Electrons at fillings 2/11, 3/10 and 1/2 of the n = 2 Landau level, near a stronger dielectric

Spin-polarized electrons on the infinite plane are confined to the n = 2 Landau level, with ν particles per flux quantum. Lengths are in magnetic lengths ℓ, and energies in e²/ℓ. A half-space with 9 times the host's permittivity begins at distance 1.5, which gives each unit charge an image −0.8. The pair potential is v(r) = 1/r − 0.8/√(r² + 9), with transform v̂(k) = 2π(1 − 0.8 exp(−3k))/k. The level's form factor is F = 1 − x + (1/8)x², with x = k². We bound ε, the least interaction energy per particle less the uniform mean field, in this projected model.

Bounds are rounded outwards: lower ones and their terms down, and upper ones (the trial states' energies) up. Gaps and percentages come from the printed numbers.

The guiding centres Rⱼ have a structure factor s = ⟨|Σⱼ exp(ik·Rⱼ)|²⟩/N ≥ 0, averaged over angles and without the mean density's peak. Write x = k² and [f] = ∫s f exp(−x/2) dx. A particle has on average aₘ = 2ν − 2(−1)ᵐ + [Lₘ] ≥ 0 partners of relative angular momentum m, with Laguerre's Lₘ(x). The statistics make aₘ = 0 for even m. With U = (1 − x + (1/8)x²)² v̂/(4π), ε = ε₀ + [U]/2, where ε₀ = −½∫U exp(−x/2) dx = −0.30396, rounded down. Since s ≥ 0, any W ≤ U has [W] ≤ [U]. A certificate is a W whose moment the constraints bound from below. Interval arithmetic proves each inequality for all x > 0.

Those are the pair constraints. For three-fermion operators O, ⟨O†O + OO†⟩ ≥ 0 gives matrix conditions on the same unknowns. T2 is for a pair with odd m and a hole with angular momentum j about it, up to some m + j. Its diagonal is aₘ/4 + [ψ] ≥ 1, where ψ = 2(i!/(i + l)!) xˡ Lᵢ⁽ˡ⁾(x)² exp(−x/2), i = min(m, j) and l = |m − j|. T1 is for three particles, up to some total angular momentum, and starts with 3a₁ + a₃ ≥ 16 − 16/(3ν).

ν = 2/11.
W = 0.0853L₀ + 0.0456L₂ + 0.0198L₃ + 0.0664L₄ + 0.0133L₅ = 0.2304 − 0.4827x + 0.6364x²/2 − 0.4184x³/6 + 0.1329x⁴/24 − 0.0133x⁵/120 ≤ U

x | 0.5 | 1.2 | 2 | 5.2 | 7 | 13.3
U | 0.1804 | 0.0002 | 0.0874 | 0.1473 | 0.0030 | 13.20
W | 0.0602 | 0.0001 | 0.0650 | 0.1468 | −0.0425 | 13.18

So [W] = 0.3284 − 0.4608ν + 0.0198a₃ + 0.0133a₅, and ε ≥ −0.30396 + 0.12230 = −0.18166.

ν = 3/10. Use T2 for m = 3 and j = 2, with ψ = (2/3)x(3 − 3x + (1/2)x²)² exp(−x/2). The optimum with pair constraints alone violates it, with a₃/4 + [ψ] = 0.789.
W = 0.0847L₀ + 0.0394L₂ + 0.0248L₃ + 0.0678L₄ + 0.0109L₅ + 0.0244ψ = 0.2276 − 0.4789x + 0.6296x²/2 − 0.405x³/6 + 0.1223x⁴/24 − 0.0109x⁵/120 + 0.0244ψ ≤ U

x | 0.5 | 1.2 | 2 | 3.8 | 6.9 | 10 | 15
U | 0.1804 | 0.0002 | 0.0874 | 0.2533 | 0.0005 | 1.937 | 25.76
W | 0.0755 | 0.0001 | 0.0796 | 0.2531 | −0.0006 | 1.873 | 25.73

So [W] = 0.3368 − 0.4552ν + 0.0187a₃ + 0.0109a₅ + 0.0244(a₃/4 + [ψ] − 1), and ε ≥ −0.30396 + 0.10012 = −0.20384.

ν = 1/2. Use T2 for m = 1 and j = 1, with ψ = 2(1 − x)² exp(−x/2). The optimum with pair constraints alone violates it, with a₁/4 + [ψ] = 0.822.
W = 0.053L₀ + 0.014L₁ + 0.032L₂ + 0.054L₄ + 0.007L₅ + 0.056ψ = 0.16 − 0.329x + 0.426x²/2 − 0.286x³/6 + 0.089x⁴/24 − 0.007x⁵/120 + 0.056ψ ≤ U

x | 0.5 | 1.3 | 2 | 4 | 5.9 | 10 | 15.7
U | 0.1804 | 0.0034 | 0.0874 | 0.2495 | 0.0620 | 1.937 | 32.75
W | 0.0648 | 0.0032 | 0.0713 | 0.2274 | 0.0609 | 1.814 | 32.71

So [W] = 0.292 − 0.32ν + 0.007a₅ + 0.056(a₁/4 + [ψ] − 1), and ε ≥ −0.30396 + 0.06600 = −0.23796.

Upper bounds come from Hartree–Fock states. Uniform occupation gives νε₀, and each density wave adds its direct energy less its exchange.

State | ν = 2/11 | ν = 3/10 | ν = 1/2
uniform occupation | −0.0552 | −0.0911 | −0.1519
stripes | −0.1366 (period 6.1) | −0.1708 (period 6.1) | −0.2140 (period 6.2)
triangular Wigner crystal | −0.1540 | −0.1586 | −0.1954
triangular crystal of 2-particle bubbles | −0.1373 | −0.1816 | −0.2040
triangular crystal of 3-particle bubbles | −0.0903 | −0.1683 | −0.2122
triangular crystal of 4-particle bubbles | – | −0.1405 | −0.2106

Optimized lower bounds follow, first from the pair constraints up to a given m, and last with one group of them left out.

Constraints | ν = 2/11 | ν = 3/10 | ν = 1/2 | Time
s ≥ 0 alone | −0.3040 | −0.3040 | −0.3040 | –
m ≤ 1 | −0.3040 | −0.3040 | −0.3040 | 0.1 s
m ≤ 3 | −0.3040 | −0.3040 | −0.3040 | 0.1 s
m ≤ 5 | −0.1815 | −0.2078 | −0.2426 | 0.1 s
m ≤ 7 | −0.1727 | −0.2038 | −0.2420 | 0.05 s
m ≤ 11 | −0.1721 | −0.2035 | −0.2418 | 0.2 s
m ≤ 15 | −0.1719 | −0.2032 | −0.2417 | 0.1 s
m ≤ 19 | −0.1717 | −0.2032 | −0.2417 | 0.1 s
pairs and T1 to 15 | −0.1717 | −0.2032 | −0.2313 | 0.2 s
pairs and T2 to 4 | −0.1717 | −0.2030 | −0.2371 | 0.1 s
pairs and T2 to 10 | −0.1715 | −0.2003 | −0.2318 | 0.3 s
pairs and T1 to 15 and T2 to 16 | −0.1705 | −0.1988 | −0.2285 | 0.9 s
m ≤ 19 without the statistics' zeros | −0.1719 | −0.2037 | −0.2423 | –
m ≤ 19 without aₘ ≥ 0 | −0.2026 | −0.2172 | −0.2420 | –

With gaps relative to the best trial state's gain over uniform occupation:
At ν = 2/11, −0.1705 ≤ ε ≤ −0.1540 (17%); T1 and T2 close 6.8% of the gap that pairs leave.
At ν = 3/10, −0.1988 ≤ ε ≤ −0.1816 (19%); T1 and T2 close 20% of the gap that pairs leave.
At ν = 1/2, −0.2285 ≤ ε ≤ −0.2140 (23%); T1 and T2 close 48% of the gap that pairs leave.

The first amplitudes at the relaxations' optima are uncertified, and 0 means under 0.0005.

m | 1 | 3 | 5 | 7
pseudopotential Vₘ | 0.184 | 0.158 | 0.118 | 0.0760
ν = 2/11: aₘ with pair constraints | 0 | 0 | 0 | 0
with T1 and T2 | 0.01 | 0 | 0 | 0.53
in the best trial state | 0.01 | 0.09 | 0.46 | 1.09
ν = 3/10: aₘ with pair constraints | 1.00 | 0 | 0 | 0.75
with T1 and T2 | 1.05 | 0 | 0 | 2.44
in the best trial state | 1.02 | 0.20 | 0.73 | 1.33
ν = 1/2: aₘ with pair constraints | 2.11 | 0.88 | 0 | 5.42
with T1 and T2 | 1.86 | 1.28 | 1.00 | 2.81
in the best trial state | 1.96 | 1.29 | 1.61 | 1.96